A particle in a hexomino

· A B C
D E · ·
F · · ·

A to F are unit squares. Bound the lowest eigenvalue λ of the continuum −∇² in the lettered region, with ψ = 0 on its walls. Where is the coarse lower bound's slack?

Bounds are rounded outwards (lower ones down, upper ones up). Gaps come from the printed bounds.

Enlarging the region lowers λ, so the enclosing 4×3 box gives λ ≥ π²(1/16 + 1/9) ≥ 1.713. Rounding it into a disc of the same area 6 also lowers it (Faber–Krahn), so λ ≥ 2.4048²π/6 ≥ 3.028. Along a wall-to-wall chord of length ℓ, the kinetic energy is at least π²/ℓ² per unit probability. Summed over the axis-parallel chords through a point, 1/ℓ² is 1/9 + 1/4 = 13/36 in A; 1/4 + 1/4 = 1/2 in D and E; 1/9 + 1 = 10/9 in B and C; 1/4 + 1 = 5/4 in F. So λ ≥ 13π²/36 ≥ 3.564.

The inscribed 3×1 rectangle ABC gives λ ≤ 10π²/9 ≤ 10.97. A better trial state mixes the normalized ground states of four rectangles, each extended by zero: u₁ on ABC (3×1, level 10.97), u₂ on AE (1×2, level 12.34), u₃ on DE (2×1, level 12.34) and u₄ on DF (1×2, level 12.34). Where they overlap, (∫uᵢuⱼ, ∫∇uᵢ·∇uⱼ) is (0.214, 0.767) for u₁u₂; (0.360, 1.78) for u₂u₃ and u₃u₄. These are rounded to the safe side, and ψ = 9u₁ + 10u₂ + 9u₃ + 6u₄ has ∫ψ² ≥ 440.2 and ∫|∇ψ|² ≤ 4217.05, so λ ≤ 9.580.

Hersch's method gives each shared edge its own number p, and adds p∫ψ² over that edge to the energy on one side and −p∫ψ² on the other, which changes nothing in total. Each square then separates into intervals with these Robin coefficients at their ends (∞ at walls), and λ is at least the lowest square's level. The table gives each interval's two coefficients and its ground state, with rounded constants and coordinates measured within the square, and adds up the exact levels, each rounded down.

square | x ends: ground state | y ends: ground state | level ≥
A | (∞, 1.8): sin(2.25x) | (−0.4, ∞): sin(1.26(1−y)) | 5.04 + 1.59 = 6.63
B | (−1.8, 1.9): sinh(1.80(1−x) + 1.8) | (∞, ∞): sin(πy) | −3.24 + 9.86 = 6.62
C | (−1.9, ∞): sinh(1.80(1−x)) | (∞, ∞): sin(πy) | −3.24 + 9.86 = 6.62
D | (∞, −0.5): sin(1.17x) | (1.9, ∞): sin(2.27(1−y)) | 1.35 + 5.14 = 6.49
E | (0.5, ∞): sin(1.84(1−x)) | (∞, 0.4): sin(1.79y) | 3.37 + 3.20 = 6.57
F | (∞, ∞): sin(πx) | (∞, −1.9): sinh(1.80y) | 9.86 − 3.24 = 6.62

Hence λ ≥ 6.49, set by D. Subdividing tightens this. Each row below uses the optimal p on its grid for the lower bound, and Rayleigh–Ritz with piecewise biquadratic functions for the upper one. Graded parts grow as 1:3:5:… from both ends.

parts per side | numbers p | functions | lower | upper | gap/upper | time
1 | 5 | 11 | 6.58 | 8.45 | 22% | 4 ms
2 equal | 34 | 69 | 7.34 | 8.32 | 12% | 8 ms
4 equal | 164 | 329 | 7.79 | 8.24 | 5.5% | 10 ms
8 equal | 712 | 1425 | 8.01 | 8.21 | 2.4% | 40 ms
8 graded | 712 | 1425 | 8.09 | 8.20 | 1.3% | 40 ms
16 graded | 2960 | 5921 | 8.161 | 8.191 | 0.37% | 0.2 s

The certificate's 6.49 closes 63% of the gap between the chords' 3.564 and the upper bound 8.191.

With undivided squares, the best p makes all 6 levels equal, and their Lagrange multipliers act as probabilities. On the best trial state the 6 inequalities have a total slack of 8.191 − 6.58 ≈ 1.6. The shares, uncertified, are:

square | multiplier | trial probability | slack
E | 36.6% | 38.5% | 43.0%
A | 25.8% | 26.6% | 27.2%
D | 25.0% | 24.1% | 24.6%
B | 6.9% | 6.4% | 3.0%
F | 5.6% | 4.1% | 2.2%
C | 0.1% | 0.3% | <0.1%